Certified correlations of the spin-1 Heisenberg strip of corner-sharing triangles with pendant spins

Each cell n ∈ ℤ has spins aₙ, bₙ and cₙ of length 1 (ħ = 1), and

H = Σₙ [−aₙ·bₙ − bₙ·aₙ₊₁ + 1.5 aₙ·aₙ₊₁ + 0.75 bₙ·cₙ].

Bound the mean of O = aₙ·bₙ, averaged over n, in every ground state, and then other correlations.

Bounds are rounded outwards (lower ones down, upper ones up). Widths come from the printed bounds.

The spectrum of O runs from −2 to 1. A matrix-product state of bond dimension χ = 48 has energy at most U = −3.788 per cell. A ground state of H is a trial state for H + tΣₙO, so if that operator's energy is at least L(t), then t⟨O⟩ ≥ L(t) − U.

For t = 2, that operator is the sum of the translates of

K = a₁·b₁ − b₁·a₂ + 1.5 a₁·a₂ + 0.75 b₁·c₁.

For total spin 0, with a₁ + b₁ of length 0, 1 or 2, the matrix is [[−2, 13√3/6, 0], [13√3/6, −13/8, 13√15/24], [0, 13√15/24, −7/8]]. The lowest sectors of K begin at −6.0022 for total spin 0, −5.482 for 1 and −4.306 for 2. The lowest is a root of 32λ³ + 144λ² − 386λ − 585. So ⟨O⟩ ≥ (−6.003 + 3.788)/2 ≥ −1.108.

For t = −2, take

K = −3 a₁·b₁ − b₁·a₂ + 1.5 a₁·a₂ + 0.75 b₁·c₁.

For total spin 0, with a₁ + b₁ of length 0, 1 or 2, the matrix is [[6, 13√3/6, 0], [13√3/6, 19/8, 13√15/24], [0, 13√15/24, −39/8]]. The lowest sectors of K begin at −5.5331 for total spin 0, −5.174 for 1 and −4.446 for 2. The lowest is a root of 32λ³ − 112λ² − 1442λ + 871. So ⟨O⟩ ≤ (−5.534 + 3.788)/(−2) ≤ 0.873.

Averaged over translations, any state's density matrix on the consecutive sites a₁, b₁, c₁, a₂, b₂, c₂, a₃ (written a₁…a₃) has equal marginals on its first and last four spins. Minimizing the energy over all such matrices, at round values of t picked with hindsight from the optimization below, gives:

t | L(t) | ⟨O⟩
−2 | −5.180 | ≤ 0.696
−1 | −4.408 | ≤ 0.620
−0.5 | −4.112 | ≤ 0.648
0.2 | −3.9214 | ≥ −0.667
0.5 | −3.967 | ≥ −0.358
1 | −4.244 | ≥ −0.456

With t optimized for each side (in places only coarsely), and shown rounded, the interval closes as follows. Each row rests on separate certificates, which are not printed. Widths are fractions of the operator's spectral range.

best cluster tried of each length, by L(0) | L(0) | best t found (lower, upper) | ⟨O⟩ | width | time
a₁…a₂ | −4.50001 | 1.4747, −2.743 | −1.081 to 0.862 | 65% | 0.5 s
a₁…b₂ | −4.50001 | 1.532, −2.5 | −0.942 to 0.830 | 59% | 0.1 s
a₁…c₂ | −4.50001 | 1.532, −2.5 | −0.942 to 0.830 | 59% | 0.3 s
a₁…a₃ | −3.941 | 0.546, −0.795 | −0.355 to 0.614 | 32% | 1 s

Without any U, a₁…a₃ allows −2 to 1; with U = −2.583 (χ = 1), −1.330 to 1; with U = −3.018 (χ = 2), −1.119 to 0.978; with U = −3.436 (χ = 4), −0.807 to 0.870; with U = −3.733 (χ = 8), −0.448 to 0.675.

The same method bounds other means. The last two columns, from the density matrix that gives L(0) and from the trial state, are uncertified.

operator | spectral range | proved on a₁…a₃ | width | at L(0) | trial state
aₙ·bₙ | 3 | −0.355 to 0.614 | 32% | 0.177 | 0.184
aₙ·aₙ₊₁ | 3 | −1.500 to −1.180 | 11% | −1.419 | −1.306
bₙ·cₙ | 3 | −2 to −1.689 | 10% | −1.944 | −1.948
(aₙ·bₙ)² | 3 | 1.039 to 1.578 | 18% | 1.232 | 1.230
(bₙ·cₙ)² | 3 | 3.123 to 3.999 | 29% | 3.836 | 3.847
cₙ·aₙ₊₁ | 3 | −0.780 to 0.392 | 39% | −0.204 | −0.207
(cₙ·aₙ₊₁)² | 3 | 1.098 to 1.863 | 26% | 1.415 | 1.420
aₙ·cₙ | 3 | −0.780 to 0.392 | 39% | −0.204 | −0.207
cₙ·bₙ₊₁ | 3 | −1.011 to 0.776 | 60% | −0.006 | 0.004

These averages over n have consequences. The spins aₙ and aₙ₊₁ are entangled for at least some n, as −1.18 < −1, the limit for separable states. The spins bₙ and cₙ are entangled for at least some n, as −1.689 < −1. The signs of ⟨aₙ·bₙ⟩, ⟨cₙ·aₙ₊₁⟩, ⟨aₙ·cₙ⟩ and ⟨cₙ·bₙ₊₁⟩ stay open.